Ground-state phase diagram of the Ising model on the two-sublattice honeycomb lattice

The infinite two-sublattice honeycomb lattice consists of the integer points (x, y) with x − y ≡ 1 (type A) or 2 (type B) mod 3, with metric R² = x² + xy + y². Each site has a spin σ = ±1, and H = Σ J σᵢσⱼ + Σ Y σᵢσⱼσₖσₗ, counting each pair once, with couplings labelled by symmetry class. Y acts on every image of the 4-site cluster (1,0), (2,0), (0,1), (0,2) (3 per site).

class | R² | example | pairs per site
1 | 1 | (1,0) to (0,1), A–B | 3/2
2 | 3 | (1,0) to (0,2), A–A | 3/2

Bound the ground-state energy per site, E₀, for all real J₁, J₂ and Y.

With spatial averages C = ⟨σᵢσⱼ⟩ and U = ⟨σᵢσⱼσₖσₗ⟩, the energy per site is E = (3/2)J₁C₁ + (3/2)J₂C₂ + 3YU. An inequality that holds in every state of a small cluster can be averaged over all the cluster's symmetry images. That makes it a linear constraint on these moments in any configuration, periodic or not. Below, a, b, c, … are the values on a cluster's sites, in order, and brackets give the classes of their pairs.

On the triangle a (1,0), b (0,1), c (0,2) [ab, bc in class 1; ac in 2], ⟨(a−b+c)²⟩ = 3 − 4C₁ + 2C₂ ≥ 1, as the sum is odd, so L₁ = 1 − 2C₁ + C₂ ≥ 0.
On the equilateral triangle a (1,0), b (−1,1), c (0,2) [all pairs in class 2], (a+b+c)² ≥ 1 gives L₂ = 1 + 3C₂ ≥ 0.
On the sites of L₁, (a+b+c)² ≥ 1 gives L₃ = 1 + 2C₁ + C₂ ≥ 0.
On a (1,0), b (2,0), c (0,1), d (0,2), add these lines, whose means follow the arrows:
  −(ab + cd) → −2C₁
  abcd → U
Over 2⁴ states the least sum is −1, so L₄ = 1 − 2C₁ + U ≥ 0.
On the sites of L₄, add:
  ab + cd → 2C₁
  abcd → U
Over 2⁴ states the least sum is −1, so L₅ = 1 + 2C₁ + U ≥ 0.
On a (1,0), b (2,0), c (0,1), d (2,1), e (0,2), add:
  de → C₂
  −(abcd + abce) → −2U
Over 2⁵ states the least sum is −1, so L₆ = 1 + C₂ − 2U ≥ 0.
On the regular hexagon a (1,0), b (2,0), c (0,1), d (2,1), e (0,2), f (1,2), add:
  abcd + abce + abdf + acef + bdef + cdef → 6U
Over 2⁶ states the least sum is −2, so L₇ = 1 + 3U ≥ 0.

These, with the obvious 1 − C₂ ≥ 0, enclose a polytope with 8 vertices. As E is linear, its least value at a vertex bounds E₀ from below.

vertex | k with Lₖ = 0 | C₁ | C₂ | U | E
I | 1, 4, 6 | 1 | 1 | 1 | (3J₁ + 3J₂ + 6Y)/2
II | 3, 5, 6 | −1 | 1 | 1 | (3J₂ + 6Y − 3J₁)/2
III | 1, 2, 4, 7 | 1/3 | −1/3 | −1/3 | (J₁ − J₂ − 2Y)/2
IV | 2, 3, 5, 7 | −1/3 | −1/3 | −1/3 | (−J₁ − J₂ − 2Y)/2
V | 4, 7 | 1/3 | 1 | −1/3 | (J₁ + 3J₂ − 2Y)/2
VI | 5, 7 | −1/3 | 1 | −1/3 | (3J₂ − J₁ − 2Y)/2
VII | 1, 2, 6 | 1/3 | −1/3 | 1/3 | (J₁ − J₂ + 2Y)/2
VIII | 2, 3, 6 | −1/3 | −1/3 | 1/3 | (2Y − J₁ − J₂)/2

Periodic structures realize these:
I: σ = +1 everywhere.
II: σ = +1 on type A and σ = −1 on type B.
III: σ = −1 only where x − y ≡ 1, 2 mod 6 (4-site cell).
IV: σ = −1 only where x + y ≡ 0 mod 2 (4-site cell).
V: σ = +1 only at (0,1), with periods (3,0), (0,3) (6-site √3×√3 cell).
VI: σ = +1 only at (2,0), (0,1), with periods (3,0), (0,3) (6-site √3×√3 cell).
VII: σ = −1 only where y ≡ 0, 1 mod 4 (8-site cell).
VIII: σ = −1 only where 4x − y ≡ 1, 2, 4, 11 mod 12 (8-site cell).

As all 8 are realized, the bound is always exact. A realized vertex is a ground state wherever no adjacent vertex (in brackets) is lower, for example:
II: J₁ ≥ 0 (I), J₁ ≥ 2J₂ + 4Y (IV), J₁ ≥ 4Y (VI), J₁ ≥ 2J₂ + 2Y (VIII).
III: J₁ + 2J₂ + 4Y ≥ 0 (I), J₁ ≤ 0 (IV), J₂ ≥ 0 (V), Y ≥ 0 (VII).
IV: 2J₂ + 4Y ≥ J₁ (II), J₁ ≥ 0 (III), J₂ ≥ 0 (VI), Y ≥ 0 (VIII).
V: J₁ + 4Y ≥ 0 (I), J₂ ≤ 0 (III), J₁ ≤ 0 (VI).
VI: 4Y ≥ J₁ (II), J₂ ≤ 0 (IV), J₁ ≥ 0 (V).
VII: J₁ + 2J₂ + 2Y ≥ 0 (I), Y ≤ 0 (III), J₁ ≤ 0 (VIII).
VIII: 2J₂ + 2Y ≥ J₁ (II), Y ≤ 0 (IV), J₁ ≥ 0 (VII).

The last table starts from the box in which each moment has its own range, and admits the Lₖ by cluster size. It counts the region's vertices and those that a structure realizes. The searches whose results were kept took 0.7 s.

inequalities | vertices | realized | relative volume
none | 8 | 2 | 5.40
up to 3 sites | 8 | 2 | 2.40
up to 4 sites | 8 | 4 | 1.53
up to 5 sites | 8 | 6 | 1.20
up to 6 sites | 8 | 8 | 1.00